Density-matrix conditions for squaric acid in the Pariser–Parr–Pople model

The molecule is C₄H₂O₄, with the SMILES O=C1C(O)=C(O)C1=O. Its eight heavy atoms, numbered in that order, have one π orbital each, and the eight bonds are 1–2–3–4, 5–6, 7–8, 2–7, 3–5 and 5–7. The Hamiltonian is H = −t Σ hᵢⱼ + Σ εᵢnᵢ + U Σ nᵢ↑nᵢ↓ + Σ Vᵢⱼ(nᵢ − zᵢ)(nⱼ − zⱼ), where hᵢⱼ = Σσ (c†ᵢσ cⱼσ + h.c.) hops along a bond. Here t = 2.4 eV and U = 11.13 eV. The site energy εᵢ is −4 eV on oxygens 1 and 8, −12 eV on oxygens 4 and 6, and 0 elsewhere. The core charge zᵢ is 2 on atoms 4 and 6, and 1 elsewhere. The geometry is idealized as flat, with bonds of 1.4 Å, regular rings and radial bonds from the rings. The last sum has each pair of atoms once. At r Å apart, Vᵢⱼ is the Mataga–Nishimoto form U/(1 + Ur/14.4) rounded to 0.01 eV, which at the shortest distances gives 5.35 eV at 1.40 Å, 4.40 eV at 1.98 Å and 3.71 eV at 2.59 Å.

We bound E₀, the lowest energy of this finite lattice model with 10 π electrons and any spin, by minimizing ⟨H⟩ under conditions that every two-electron density matrix obeys. The dual solutions are verified in interval arithmetic.

Bounds are rounded outwards (lower ones down, upper ones up). Gaps, gains and their percentages come from the printed numbers.

The Hückel levels are −12.600, −12.400, −6.208, −4.877, −2.838, 0.796, 0.847 and 5.281 eV, so 10 free electrons close a shell below a gap of 3.634 eV. The best determinant found, which breaks spin symmetry with |n↑ − n↓| up to 0.42, gives E₀ ≤ −45.501 eV and a Lanczos vector of spin 0 over 3136 determinants gives E₀ ≤ −46.826 eV, a correlation energy of 1.325 eV.

Averaged over spin rotations and the symmetry (1↔8, 2↔7, 3↔5, 4↔6), the one- and two-electron density matrices have 580 distinct entries, which fix ⟨H⟩ and are tied by ⟨Σnᵢ⟩ = 10 and ⟨c†c(Σnᵢ − 10)⟩ = 0. Condition D asks for ⟨A†A⟩ ≥ 0 for every combination A of products cc, which gives blocks of 36 singlet and 28 triplet pairs. Alone, it lets all 45 electron pairs take the ground state of two electrons with the one-body terms divided by 9, after the products of charges are expanded. That energy is at least −6.0994 eV for a singlet and −6.0916 eV for a triplet, so E₀ ≥ 162.5 + 45×(−6.0994) = −111.9730 eV. This puts 5.00 electrons in one orbital.

Q does the same for c†c†, and G for c†c less a constant, with 64 charge and 64 spin operators. T1 and T2 ask for ⟨A†A + AA†⟩ ≥ 0 with A made of ccc or of c†cc, in which three-electron terms cancel; T2 has 512 spin-½ and 224 spin-3/2 operators. Symmetry splits the blocks further.

conditions | largest block | seconds | E₀ ≥ | gap/correlation energy
DQ | 20 | 0.5 | −48.165 | 101%
DG | 32 | 1.4 | −47.366 | 41%
DQG | 32 | 1.7 | −47.020 | 15%
DQG + T1 | 84 | 5.2 | −46.887 | 4.6%
DQG + T2 terms within a bond | 32 | 2.0 | −47.020 | 15%
DQG + T2 terms on any two atoms | 88 | 3.1 | −46.958 | 10%
DQG + T1 + T2 | 256 | 49 | −46.848 | 1.7%

The optima found violate the missing conditions by these lowest eigenvalues, for A with a unit vector of coefficients over distinct products of spin orbitals.

optimum | Q (singlet, triplet) | G (charge, spin) | T1 (spin ½, 3/2) | T2 (spin ½, 3/2)
D | −2.9, −2.9 | −15, −20 | −3.6, −3.6 | −20, −20
DQ | imposed | −0.36, −0.20 | −0.14, −0.081 | −0.43, −0.25
DG | −0.057, −0.013 | imposed | −0.057, −0.016 | −0.075, −0.039
DQG | imposed | imposed | −0.015, −0.0055 | −0.024, −0.012
DQG + T1 | imposed | imposed | imposed | −0.0044, −0.0023

A most violated T2 operator at the DQG optimum has 2%, 33% and 65% of its weight on one, two and three atoms. Of the 0.172 eV that T1 and T2 gain together, T1 alone brings 77% and T2 within bonds 0%. Taking one block out of DQG lowers its unrounded bound (in eV) by 0.733 for G's charge block, 0.281 for Q's singlets, 0.214 for G's spin block, 0.082 for D's singlets and 0.017 for Q's triplets, and by under 0.001 for D's triplets. Some of the uncertified optimal moments compare with the symmetry-averaged trial state's as follows.

moment | DQ | DQG | all five | trial state
⟨n₁⟩ | 1.271 | 1.320 | 1.322 | 1.322
⟨n₂⟩ | 0.882 | 0.828 | 0.819 | 0.816
⟨n₃⟩ | 0.982 | 0.970 | 0.974 | 0.974
⟨n₄⟩ | 1.865 | 1.882 | 1.886 | 1.887
⟨n₁↑n₁↓⟩ | 0.292 | 0.351 | 0.356 | 0.357
⟨n₂↑n₂↓⟩ | 0.083 | 0.096 | 0.104 | 0.105
⟨n₃↑n₃↓⟩ | 0.118 | 0.146 | 0.156 | 0.157
⟨n₄↑n₄↓⟩ | 0.866 | 0.883 | 0.887 | 0.888
⟨h₁₂⟩ | 1.382 | 1.491 | 1.517 | 1.525
⟨h₂₃⟩ | 0.780 | 0.753 | 0.743 | 0.739
⟨h₂₇⟩ | 0.678 | 0.596 | 0.577 | 0.571
⟨h₃₄⟩ | 0.683 | 0.671 | 0.664 | 0.661
⟨h₃₅⟩ | 1.122 | 1.211 | 1.247 | 1.256
⟨S₁·S₂⟩ | −0.408 | −0.358 | −0.356 | −0.357
⟨S₂·S₃⟩ | −0.166 | −0.093 | −0.085 | −0.084
⟨S₂·S₇⟩ | −0.154 | −0.058 | −0.050 | −0.047
⟨S₃·S₄⟩ | −0.050 | −0.037 | −0.037 | −0.036
natural occupation 4 | 1.867 | 1.905 | 1.913 | 1.916
natural occupation 5 | 1.848 | 1.834 | 1.848 | 1.855
natural occupation 6 | 0.155 | 0.160 | 0.150 | 0.144
natural occupation 7 | 0.152 | 0.117 | 0.104 | 0.099

As the electron number N varies, the first three rungs give these lower bounds.

N | best determinant | trial spin | E₀ ≤ | DQ | DG | DQG | last gap/correlation energy
8 | −44.157 | 0 | −45.610 | −53.341 | −46.243 | −45.916 | 21%
9 | −47.149 | 1/2 | −48.436 | −51.688 | −49.363 | −48.783 | 27%
10 | −45.501 | 0 | −46.826 | −48.165 | −47.366 | −47.020 | 15%
11 | −37.620 | 1/2 | −38.431 | −39.743 | −39.656 | −38.827 | 49%
12 | −25.468 | 0 | −25.945 | −26.577 | −26.567 | −26.088 | 30%